Certified correlations of the spin-½ XY chain with off-diagonal exchange

Each site n ∈ ℤ has a spin Sₙ of length ½ (ħ = 1), and

H = Σₙ [SˣₙSˣₙ₊₁ + 0.5 SʸₙSʸₙ₊₁ + SᶻₙSˣₙ₊₁ + SˣₙSᶻₙ₊₁].

Bound the mean of O = SᶻₙSᶻₙ₊₁, averaged over n, in every ground state, and then other correlations.

Bounds are rounded outwards (lower ones down, upper ones up). Widths come from the printed bounds.

The spectrum of O runs from −0.25 to 0.25. A matrix-product state of bond dimension χ = 16 has energy at most U = −0.405081 per site. A ground state of H is a trial state for H + tΣₙO, so if that operator's energy is at least L(t), then t⟨O⟩ ≥ L(t) − U.

For t = 0.25, that operator is the sum of the translates of

K = 0.5 Sˣ₁Sˣ₂ + 0.5 Sˣ₂Sˣ₃ + 0.25 Sʸ₁Sʸ₂ + 0.25 Sʸ₂Sʸ₃ + 0.5 (Sᶻ₁Sˣ₂ + Sˣ₁Sᶻ₂) + 0.5 (Sᶻ₂Sˣ₃ + Sˣ₂Sᶻ₃) + 0.125 Sᶻ₁Sᶻ₂ + 0.125 Sᶻ₂Sᶻ₃.

The lowest of the 8 levels of K is −0.4235. The lowest is a root of 256λ³ − 53λ − 3. So ⟨O⟩ ≥ (−0.424 + 0.405081)/0.25 ≥ −0.076.

For t = −0.25, take

K = 0.5 Sˣ₁Sˣ₂ + 0.5 Sˣ₂Sˣ₃ + 0.25 Sʸ₁Sʸ₂ + 0.25 Sʸ₂Sʸ₃ + 0.5 (Sᶻ₁Sˣ₂ + Sˣ₁Sᶻ₂) + 0.5 (Sᶻ₂Sˣ₃ + Sˣ₂Sᶻ₃) − 0.125 Sᶻ₁Sᶻ₂ − 0.125 Sᶻ₂Sᶻ₃.

The lowest of the 8 levels of K is −0.3973. The lowest is a root of 256λ³ − 53λ − 5. So ⟨O⟩ ≤ (−0.398 + 0.405081)/(−0.25) ≤ −0.028.

Averaged over translations, any state's density matrix on S₁…S₆ has equal marginals on its first and last five spins. Minimizing the energy over all such matrices, at round values of t picked with hindsight from the optimization below, gives:

t | L(t) | ⟨O⟩
−0.05 | −0.40217 | ≤ −0.0582
−0.02 | −0.403900 | ≤ −0.0590
−0.01 | −0.404499 | ≤ −0.0582
0.01 | −0.405727 | ≥ −0.0646
0.02 | −0.406356 | ≥ −0.0638
0.05 | −0.40831 | ≥ −0.0646

With t optimized for each side, and shown rounded, the interval closes as follows. Each row rests on separate certificates, which are not printed. Widths are fractions of the operator's spectral range.

cluster | L(0) | best t (lower, upper) | ⟨O⟩ | width | time
S₁S₂ | −0.435 | 0.167, −1.0 | −0.070 to 0.178 | 50% | 0.02 s
S₁S₂S₃ | −0.40573 | 0.095, −0.090 | −0.068 to −0.039 | 5.8% | 0.02 s
S₁…S₄ | −0.40573 | 0.095, −0.090 | −0.068 to −0.039 | 5.8% | 0.03 s
S₁…S₅ | −0.405108 | 0.023, −0.0228 | −0.0638 to −0.0591 | 0.94% | 0.07 s
S₁…S₆ | −0.405108 | 0.023, −0.0228 | −0.0638 to −0.0591 | 0.94% | 0.3 s

Without any U, S₁…S₆ allows −0.25 to 0.25; with U = −0.4045 (χ = 1), −0.073 to −0.050.

The same method bounds other means. The last two columns, from the density matrix that gives L(0) and from the trial state, are uncertified.

operator | spectral range | proved on S₁…S₆ | width | at L(0) | trial state
SˣₙSˣₙ₊₁ | 0.5 | −0.1795 to −0.1759 | 0.72% | −0.1777 | −0.1779
SʸₙSʸₙ₊₁ | 0.5 | 0.0080 to 0.0125 | 0.90% | 0.0103 | 0.0096
SᶻₙSˣₙ₊₁ + SˣₙSᶻₙ₊₁ | 1 | −0.2350 to −0.2301 | 0.49% | −0.2325 | −0.2320
SᶻₙSᶻₙ₊₁ | 0.5 | −0.0638 to −0.0591 | 0.94% | −0.0614 | −0.0619
SˣₙSˣₙ₊₂ | 0.5 | 0.1793 to 0.1825 | 0.64% | 0.1809 | 0.1809
SᶻₙSᶻₙ₊₂ | 0.5 | 0.0685 to 0.0725 | 0.80% | 0.0705 | 0.0703
SʸₙSʸₙ₊₂ | 0.5 | −0.0034 to −0.0002 | 0.64% | −0.0018 | −0.0015
SˣₙSˣₙ₊₃ | 0.5 | −0.1817 to −0.1782 | 0.70% | −0.1799 | −0.1802
SᶻₙSᶻₙ₊₃ | 0.5 | −0.0702 to −0.0657 | 0.90% | −0.0680 | −0.0686

These averages over n have consequences. The term 0.5 SʸₙSʸₙ₊₁ has a positive mean energy, at least 0.0040.